Ground-state bootstrap of a double well coupled to a harmonic mode

On the whole of ℝ², with ħ = 1, H = ½(p_x² + p_y²) + V and
  V = 0.25(x² − 3)² − 0.5x + 3(y − x²/4)².
Bound the ground energy E₀ on both sides.

Bounds, including derived ones, are rounded outwards (lower ones down, upper ones up). Widths, growth factors and percentages come from the printed numbers, and keep two significant digits.

Expanded, V = 0.4375x⁴ − 1.5x²y − 1.5x² + 3y² − 0.5x + 2.25. The partial derivatives of V are
  V_x = 1.75x³ − 3xy − 3x − 0.5
  V_y = −1.5x² + 6y
Stationarity, ⟨[H, O]⟩ = 0, gives
  O = xp_x: ⟨p_x²⟩ = 1.75⟨x⁴⟩ − 3⟨x²y⟩ − 3⟨x²⟩ − 0.5⟨x⟩
  O = yp_y: ⟨p_y²⟩ = −1.5⟨x²y⟩ + 6⟨y²⟩
  O = p_x: 1.75⟨x³⟩ − 3⟨xy⟩ − 3⟨x⟩ − 0.5 = 0
  O = p_y: −1.5⟨x²⟩ + 6⟨y⟩ = 0
So E₀ = ⟨ε⟩, with ε = 1.3125x⁴ − 3.75x²y − 3x² + 6y² − 0.75x + 2.25.

Every state has ⟨O†O⟩ ≥ 0, and the ground state also has ⟨O†[H, O]⟩ ≥ 0, as O cannot lower its energy. For O = ∂_x + W, with a polynomial W, these are ⟨P⟩ ≥ 0 and ⟨N⟩ ≥ 0, where
  P = xV_x + W² − W_x, N = ½V_xx − 2WV_x + 0.5|∇W|², and likewise in the other variables.

From below:
  O = ∂_x − 1.4 + 0.09x − 0.09y + 0.5x²: P₁ = 2x⁴ + 0.09x³ − 3.09x²y − 4.3919x² − 0.0162xy + 0.0081y² − 1.752x + 0.252y + 1.87
  O = ∂_y − 0.06 + 2.4y − 0.59x²: P₂ = 0.3481x⁴ − 4.332x²y + 0.0708x² + 11.76y² − 0.288y − 2.3964
  ε − 0.5P₁ − 0.5P₂ = 0.13845x⁴ − 0.045x³ − 0.039x²y − 0.83945x² + 0.0081xy + 0.11595y² + 0.126x + 0.018y + 2.5132
This equals 1.17 + vᵀGv, where the positive pivots of G's Gaussian elimination show that it is a sum of squares:
  v = (y, x², x, 1), G = [0.11595, −0.0195, 0.00405, 0.009; −0.0195, 0.13845, −0.0225, −0.423; 0.00405, −0.0225, 0.00655, 0.063; 0.009, −0.423, 0.063, 1.3432], pivots ≈ 0.12, 0.14, 0.0029, 0.018
Hence E₀ ≥ 1.17.

From above:
  O = ∂_x + 1.6x: N₃ = −5.6x⁴ + 9.6x²y + 12.225x² + 1.6x − 1.5y − 0.22
  O = ∂_y + 0.1x + 2.4y: N₄ = 0.3x³ + 7.2x²y − 1.2xy − 28.8y² + 5.885
  −ε − 0.241N₃ − 0.214N₄ + 0.087V_x − 0.055V_y = 0.0371x⁴ + 0.08805x³ − 0.1044x²y + 0.136275x² − 0.0042xy + 0.1632y² + 0.1034x + 0.0315y − 3.49987
This equals −3.6 + vᵀGv:
  v = (y, x², x, 1), G = [0.1632, −0.0522, −0.0021, 0.01575; −0.0522, 0.0371, 0.044025, 0.01; −0.0021, 0.044025, 0.116275, 0.0517; 0.01575, 0.01, 0.0517, 0.10013], pivots ≈ 0.16, 0.020, 0.024, 0.071
Hence E₀ ≤ 3.6.

Give weight 1 to x and weight 2 to y and each momentum. Both conditions, for all O up to a total weight, and stationarity, for products of two such O, form a semidefinite program in the moments. Its least and greatest ⟨H⟩ bound E₀, and its duals are checked exactly. The width between the bounds is relative to the zero-point energy, E₀ − min V ≈ 2.65.

constraints | free moments | lower | upper | width | seconds
⟨V⟩ with position moments only | 8 | −0.8860 | none | — | 0.01
weight 2, without ⟨O†[H, O]⟩ ≥ 0 | 6 | 1.24 | none | — | 0.01
weight 2 (6 operators) | 7 | 1.24 | 3.37 | 0.80 | 0.02
weight 3 (10 operators) | 15 | 1.740 | 3.21 | 0.55 | 0.04
weight 4 (20 operators) | 24 | 1.766548 | 1.779 | 0.0047 | 0.2
weight 5 (30 operators) | 42 | 1.76656152 | 1.766605 | 1.6×10⁻⁵ | 0.4
weight 6 (50 operators) | 55 | 1.76656203 | 1.76656204 | 3.8×10⁻⁹ | 2

Trial states give E₀ ≤ 1.94 (Hartree product) and E₀ ≤ 1.76656204 (44 oscillator states a variable). The bootstrap's upper bound passes the first at weight 4.

With constraints left out at weight 4, each bound's distance from the opposite end of the best interval, [1.76656203, 1.76656204], grows by the factor in brackets:

restriction | lower | upper
no O above weight 2 mixes variables | 1.7622 (×310) | 3.16 (×110)
⟨O†O⟩ only without momenta | 0.99 (×55000) | 3.17 (×110)
⟨O†[H, O]⟩ ≥ 0 only to weight 3, stationarity kept | 1.748 (×1300) | 3.20 (×120)
⟨O†O⟩ only to weight 3 | 1.76628 (×20) | 2.91 (×92)
no O of weight 4 acts on y | 1.76588 (×49) | 3.10 (×110)

The same constraints bound other means. The further columns are uncertified.

mean of | certified at weight 4 | a loose optimum at weight 2, without ⟨O†[H, O]⟩ ≥ 0 | Hartree product state
x | [1.564, 1.588] | 0.079 | 1.59
y | [0.6845, 0.6868] | 0.75 | 0.68
x² | [2.7383, 2.7472] | 3.02 | 2.71
y² | [0.7265, 0.7290] | 0.78 | 0.66
xy | [1.165, 1.181] | 0.17 | 1.08
x⁴ | [9.620, 9.661] | 9.17 | 9.10
p_x² | [1.3818, 1.3880] | 0.085 | 1.46

The variance of y is at least 0.254, so the dipole sum rule makes its polarizability at least 4 × 0.254² ≥ 0.258. A Gaussian with variances 0.16 and 0.2, centred at (1.6, 0.68), gives E₀ ≤ 1.966, above the best upper bound by 7.5% of the zero-point energy. The harmonic approximation min V + ½Σω, with min V ≈ −0.886 and ω ≈ 1.65, 3.87, gives 1.874, which is provably too high.